The hyperfine ground state of a metal ion with 17 nuclei

A spin 1, S₁, has H = Σ A S₁·I (model values, MHz) with 2 × ³¹P (I = 1/2, A = 15), 2 × ¹⁹F (I = 1/2, A = 4), 6 × ³¹P (I = 1/2, A = −5), 6 × ¹H (I = 1/2, A = −12) and 1 × ⁵⁹Co (I = 7/2, A = −50). Bound the lowest energy E₀.

Bounds are rounded outwards (lower ones down, upper ones up), term by term in the sums for δ and for the coupled state. Errors come from the printed bounds.

E₀ is at least the sum of the minima of H's parts, and for spins a ≤ b a dot product lies between −a(b+1) and ab. Nucleus by nucleus, E₀ ≥ −2×15×(1/2)×(1 + 1) − 2×4×(1/2)×(1 + 1) − 6×5×1×(1/2) − 6×12×1×(1/2) − 50×1×(7/2) = −264.

Call the groups' total spins S₂ to S₆. A star of bonds has no sign problem, so by Perron–Frobenius the ground state has each at its largest size, K = 2×1/2 = 1 for S₂, 2×1/2 = 1 for S₃, 6×1/2 = 3 for S₄, 6×1/2 = 3 for S₅ and 7/2 for S₆. Lieb–Mattis gives its total spin, S = |1 + 1 − 3 − 3 − 7/2 − 1| = 17/2. The collinear state gives E₀ ≤ −1×(15×1 + 4×1 + 5×3 + 12×3 + 50×7/2) = −245, and group by group E₀ ≥ −15×1×(1 + 1) − 4×1×(1 + 1) − 5×1×3 − 12×1×3 − 50×1×(7/2) = −264.

Slice the couplings into nested layers, each with one coupling to a sum of spins S(…):
  11 S₁·S₂ ≥ −11×1×(1 + 1) = −22
  4 S₁·S(2,3) ≥ −4×1×(2 + 1) = −12
  −5 S₁·S₄ ≥ −5×1×3 = −15
  −12 S₁·S₅ ≥ −12×1×3 = −36
  −50 S₁·S₆ ≥ −50×1×(7/2) = −175
So E₀ ≥ −260.

The negative couplings give at least −226, and the positive ones can be treated better. Split S₁ into 2 spins 1/2, and minimize each alone. For spin 1/2 and A > 0 the ground state has every group up and the central spin down, mixed with single flip-flops. Its energy is −ΣAK/2 − δ, where the secular equation reads δ = Σ A²K/(2ΣAK + 2δ − A). Here 2ΣAK = 38 and A²K = 15²×1 = 225, 4²×1 = 16. The right side falls with δ, so upper and lower bounds alternate, starting from half the largest A:
  δ ≤ 7.5 gives δ ≥ 225/38 + 16/49 ≥ 5.921 + 0.326 = 6.247
  δ ≥ 6.247 gives δ ≤ 225/35.494 + 16/46.494 ≤ 6.34 + 0.345 = 6.685
  δ ≤ 6.685 gives δ ≥ 225/36.37 + 16/47.37 ≥ 6.1864 + 0.3377 = 6.5241
  δ ≥ 6.5241 gives δ ≤ 225/36.0482 + 16/47.0482 ≤ 6.2417 + 0.3401 = 6.5818
So E₀ ≥ −226 − 2×(38/4 + 6.5818) = −258.1636.

From above, couple spins of sizes a and b to c (a ⊗ b → c), step by step. In a coupled state Sᵢ acts as gᵢS(X) (projection theorem), with g = 1 at first. Joining X to Y adds the energy G times the product S(X)·S(Y), where G = Σ A gᵢgⱼ over the bonds between them:
  Align S(1,5,6) to 15/2: g = 2/15 for spin 1, 2/5 for spin 3 and 7/15 for spin 7/2, inner bonds −12×3 − 50×3.5 = −211.
  S(1,5,6) with S₂, 15/2 ⊗ 1 → 13/2: product (48.75 − 63.75 − 2)/2 = −8.5, G = 15×(2/15) = 2, energy −17; g scales by (63.75 − 8.5)/48.75 = 17/15 and −2/15.
  S(1,2,5,6) with S₄, 13/2 ⊗ 3 → 19/2: product (99.75 − 48.75 − 12)/2 = 19.5, G = −5×(34/225) = −34/45, energy −221/15; g scales by (48.75 + 19.5)/99.75 = 13/19 and 6/19.
  S(1,2,4,5,6) with S₃, 19/2 ⊗ 1 → 17/2: product (80.75 − 99.75 − 2)/2 = −10.5, G = 4×(442/4275) = 1768/4275, energy < −4.34.
So E₀ ≤ −211 − 17 − 221/15 − 4.34 < −247.07, with S = 17/2.

Diagonalizing 108 states certifies −247.986 ≤ E₀ ≤ −247.985 MHz. Measured from the upper end, and relative to the 2.985 that it gains below the collinear state, the errors are 537% for nuclei, 537% for groups, 403% for layers, 341% for δ and 31% for the coupled state. At total Sᶻ = 17/2, ⟨Sᶻ⟩ ≈ 0.954 for S₁, −0.874 for S₂, −0.890 for S₃, 2.976 for S₄, 2.950 for S₅ and 3.385 for S₆, which add up to it apart from rounding.